The order of the levels of a potential that changes its power

In the continuum in three dimensions, H = −∇² + V(r) (ħ = 1, mass ½), with V(r) = 0.5r²/(1 + r). A level's label starts with its number of radial nodes plus one. In what order do the lowest levels come, and how short a proof does each step have?

Bounds are rounded outwards (lower ones down, upper ones up), and each staircase's heights away from the curve that it bounds, sometimes with an extra margin. Gaps between levels come from the printed numbers.

At a fixed energy ε, the reduced radial function obeys w″ = Qw, with Q = ℓ(ℓ + 1)/r² + (V − ε). By Sturm's theorem its zeros count the sector's levels below ε, and raising Q can only remove zeros. So a staircase above Q can prove that one level is below ε, and a staircase below Q that the next is above. The table lists consecutive levels from a validated integration, with the running number of states, not counting spin. It then gives the uncertified kinetic energy, the gap to the next level, between the middles of their intervals and relative to the lower one's kinetic energy, a separating ε, and the fewest steps found for the two staircases, with at most 60 each and round radii.

level | E between | states | ⟨T⟩ | gap | ε | steps
1s | 1.1551 and 1.1552 | 1 | 0.455 | 132% | 1.5 | 4 + 3
1p | 1.7560 and 1.7561 | 4 | 0.674 | 67% | 2 | 8 + 7
2s | 2.2098 and 2.2099 | 5 | 0.829 | 9.8% | 2.25 | 41 + 25
1d | 2.2908 and 2.2909 | 10 | 0.863 | 46% | 2.5 | 9 + 9
2p | 2.6905 and 2.6906 | 13 | 0.998 | 9.1% | 2.74 | 52 + 23
1f | 2.7810 and 2.7811 | 20 | 1.03 | 30% | 2.9 | 12 + 9
3s | 3.0896 and 3.0897 | 21 | 1.13 | 4.9% | – | none found
2d | 3.1453 and 3.1454 | 26 | 1.16 | 8.0% | 3.21 | 37 + 32
1g | 3.2383 and 3.2384 | 35 | 1.19 | – | – | –

Three of these pairs of staircases are written out below. On a step of height ±k², let a be k times its length. Then y = w′/w becomes k(y + k tanh a)/(k + y tanh a) for +k², and k(y − k tan a)/(k + y tan a) for −k². w starts at zero, and the last step adds a zero if it's entered with y < −k. A wall is an infinitely high step, which starts w at zero or ends the count. Each row gives the radius where a step ends, its height (proved in interval arithmetic), a, the new y and the zeros so far. The proof itself uses unrounded a and y.

For 1p < 2, Q = 2/r² − 2 + 0.5r²/(1 + r), and a staircase above Q must give at least one zero:
r | height | a | y | zeros
0.57 | wall | – | ∞ | 0
1.05 | 4.26 | 0.9907 | 2.724 | 0
1.5 | 0.083 | 0.1296 | 1.244 | 0
3 | −0.652 | 1.211 | −0.1772 | 0
3.7 | −0.397 | 0.4411 | −0.5473 | 0
4.7 | 0.029 | 0.1703 | −1.132 | 0
7 | 1.104 | 2.417 | 1.619 | 1
∞ | wall | – | – | 1

For 2s > 2, Q = 0.5r²/(1 + r) − 2, and a staircase below Q must give at most one zero:
r | height | a | y | zeros
0.98 | −2.01 | 1.389 | 0.2600 | 0
2.8 | −1.76 | 2.415 | 1.745 | 1
3.5 | −0.97 | 0.6894 | 0.3791 | 1
4.2 | −0.64 | 0.5600 | −0.09440 | 1
5 | −0.31 | 0.4454 | −0.3919 | 1
6.1 | 0.08 | 0.3111 | −0.5267 | 1
∞ | 0.62 | – | k ≈ 0.7874 | 1

For 1d < 2.5, Q = 6/r² − 2.5 + 0.5r²/(1 + r), and a staircase above Q must give at least one zero:
r | height | a | y | zeros
0.94 | wall | – | ∞ | 0
1.5 | 4.519 | 1.190 | 2.559 | 0
1.95 | 0.617 | 0.3535 | 1.342 | 0
2.4 | −0.277 | 0.2368 | 0.7520 | 0
3.7 | −0.605 | 1.011 | −0.1925 | 0
4.4 | −0.397 | 0.4411 | −0.5725 | 0
5.4 | −0.016 | 0.1265 | −1.387 | 0
7.8 | 1.056 | 2.466 | 1.132 | 1
∞ | wall | – | – | 1

For 2p > 2.5, Q = 2/r² − 2.5 + 0.5r²/(1 + r), and a staircase below Q must give at most one zero:
r | height | a | y | zeros
0.69 | 1.84 | 0.9360 | 1.850 | 0
1.1 | −0.56 | 0.3068 | 0.9044 | 0
3.7 | −1.34 | 3.010 | 1.180 | 1
4.3 | −0.9 | 0.5692 | 0.3192 | 1
4.8 | −0.65 | 0.4031 | −0.02111 | 1
5.3 | −0.43 | 0.3279 | −0.2469 | 1
6 | −0.2 | 0.3130 | −0.4768 | 1
6.9 | 0.12 | 0.3118 | −0.6371 | 1
∞ | 0.55 | – | k ≈ 0.7416 | 1

For 1f < 2.9, Q = 12/r² − 2.9 + 0.5r²/(1 + r), and a staircase above Q must give at least one zero:
r | height | a | y | zeros
1.35 | wall | – | ∞ | 0
1.95 | 4.073 | 1.211 | 2.411 | 0
2.4 | 0.901 | 0.4271 | 1.381 | 0
2.8 | 0.031 | 0.07043 | 0.8979 | 0
3.2 | −0.337 | 0.2322 | 0.5569 | 0
4.3 | −0.506 | 0.7825 | −0.08448 | 0
4.8 | −0.392 | 0.3130 | −0.3003 | 0
5.3 | −0.243 | 0.2465 | −0.5011 | 0
5.9 | −0.032 | 0.1073 | −0.7453 | 0
6.8 | 0.324 | 0.5123 | −1.247 | 0
9.1 | 1.345 | 2.667 | 1.516 | 1
∞ | wall | – | – | 1

For 3s > 2.9, Q = 0.5r²/(1 + r) − 2.9, and a staircase below Q must give at most two zeros:
r | height | a | y | zeros
2.15 | −2.91 | 3.668 | 2.938 | 1
2.8 | −2.17 | 0.9575 | 0.2204 | 1
4.5 | −1.87 | 2.325 | 2.024 | 2
5.1 | −1.06 | 0.6177 | 0.5394 | 2
5.6 | −0.77 | 0.4387 | 0.09904 | 2
6.1 | −0.53 | 0.3640 | −0.1695 | 2
6.7 | −0.28 | 0.3175 | −0.3838 | 2
7.6 | 0.01 | 0.09000 | −0.5719 | 2
∞ | 0.45 | – | k ≈ 0.6708 | 2